Is there a gap in a qutrit chain with the moves 012 ↔ 110, 101 ↔ 210 and 211 ↔ 212?

Each site of an infinite chain has the states |0⟩, |1⟩, |2⟩, and H = Σhᵢ, where hᵢ acts on 3 consecutive sites as P₁ + P₂ + 2P₃ + P₄, with orthogonal projectors on
P₁: |012⟩ − 2|110⟩
P₂: |101⟩ − |210⟩
P₃: 2|211⟩ − |212⟩
P₄: the span of |002⟩, |121⟩, |221⟩
Bound Δ, the infimum of the positive spectrum over all finite defects and domain walls between zero-energy states.

All bounds are rounded outwards (lower ones down, upper ones up).

The moves conserve the count N(1) + N(2). Up to period 3, the repeating patterns on which no term acts are 0, 1, 2, 02, 001 and 022.

Upper bounds. H maps a finite defect in such patterns only to other shapes and positions of it, and any positive level among these is at least Δ. A search of hundreds of defects for low levels gave these examples:
- …222 021 0202…, …222 0101 2020… and …222 01110 0202… form a closed class, which stays in place. On it 10H = [[5,−5,0], [−5,7,−4], [0,−4,18]]. Here the lowest level is (10 − 3√10)/10 ≤ 0.05132.
- …222 0221 000…, …222 02101 000…, …222 01011 000… and …222 010012 000… form a closed class, which stays in place. On it 10H = [[15,−5,0,0], [−5,10,−5,0], [0,−5,13,−4], [0,0,−4,2]]. Here the lowest level is at most 0.03232, a root of 20x⁴ − 80x³ + 97x² − 34x + 1.
- …222 02221 000… belongs to a closed class of 7 shapes, which stays in place. Here the lowest level is at most 0.01973.

On 4 sites, h₁+h₂ splits the strings on which it acts into connected classes. Those with the lowest nonzero levels are:
0121 1101 1210: [[12,−4,0], [−4,13,−5], [0,−5,15]]/10, characteristic polynomial (x − 2)(10x² − 20x + 9), eigenvalues (10 − √10)/10, (10 + √10)/10, 2
1011 2101 2210: [[1,−1,0], [−1,2,−1], [0,−1,3]]/2, characteristic polynomial (x − 1)(4x² − 8x + 1), eigenvalues (2 − √3)/2, 1, (2 + √3)/2
1012 1110 2102: [[7,−4,−5], [−4,8,0], [−5,0,5]]/10, characteristic polynomial x(10x² − 20x + 9), eigenvalues 0, (10 − √10)/10, (10 + √10)/10
2012 2110 2120: [[1,−2,0], [−2,12,−4], [0,−4,2]]/5, characteristic polynomial x(25x² − 75x + 18), eigenvalues 0, (15 − 3√17)/10, (15 + 3√17)/10
2111 2121: [[8,−4], [−4,7]]/5, characteristic polynomial 5x² − 15x + 8, eigenvalues (15 − √65)/10, (15 + √65)/10

On 5 sites, h₁+h₂+h₃ has these lowest classes:
01011 02101 02210: [[1,−1,0], [−1,2,−1], [0,−1,3]]/2, characteristic polynomial (x − 1)(4x² − 8x + 1), eigenvalues (2 − √3)/2, 1, (2 + √3)/2
01202 11002: [[1,−2], [−2,9]]/5, characteristic polynomial 5x² − 10x + 1, eigenvalues (5 − 2√5)/5, (5 + 2√5)/5
10012 10110 21010 22100: [[2,−4,0,0], [−4,13,−5,0], [0,−5,10,−5], [0,0,−5,15]]/10, characteristic polynomial 20x⁴ − 80x³ + 97x² − 34x + 1, eigenvalues 0.0323, 0.538, 1.46, 1.97
10111 21011 22101 22210: [[1,−1,0,0], [−1,2,−1,0], [0,−1,4,−1], [0,0,−1,3]]/2, characteristic polynomial (x − 1)(2x³ − 8x² + 8x − 1), eigenvalues 0.145, 1, 1.40, 2.45
10112 20121 21012 21101 21110 21201 21210 22102: [[5,0,−5,0,0,0,0,0], [0,12,0,−4,0,0,0,0], [−5,0,12,0,−4,0,0,−5], [0,−4,0,29,0,−8,−5,0], [0,0,−4,0,24,0,−8,0], [0,0,0,−8,0,4,0,0], [0,0,0,−5,−8,0,19,0], [0,0,−5,0,0,0,0,15]]/10, eigenvalues 0.136, 0.171, 0.982, 1.12, …
12012 12110 12120 (and 1 more with this spectrum): [[1,−2,0], [−2,17,−4], [0,−4,7]]/5, characteristic polynomial 25x³ − 125x² + 123x − 15, eigenvalues 0.142, 1.14, 3.72

Lower bounds. Let εₘ be the least nonzero level of m consecutive terms with open ends. Terms more than 2 apart commute, so their products are ≥ 0, and ‖h‖ ≤ 2. Squaring the block and adding its translates, as Knabe did, then gives Δ ≥ (mεₘ − 2² × 2)/(m − 2), which no length below makes positive. A semidefinite program also looks for a γ for which H² − γH splits into positive m-term pieces and positive distant products, so Δ ≥ γ.
m | largest matrix | εₘ ≥ | in the class of | unknowns in the program | γ | seconds
3 | 8 | 0.0323 | 10012 | 44 | fails (≈ −0.61) | 0.09
4 | 22 | 0.0197 | 101012 | 257 | fails (≈ −0.44) | 0.2
5 | 50 | 0.0169 | 1010012 | 1391 | fails (≈ −0.23) | 2
6 | 144 | 0.0169 | 01010012 | 7968 | fails (≈ −0.23) | 81

So Δ ≤ 0.01973, and none of these lower bounds is positive.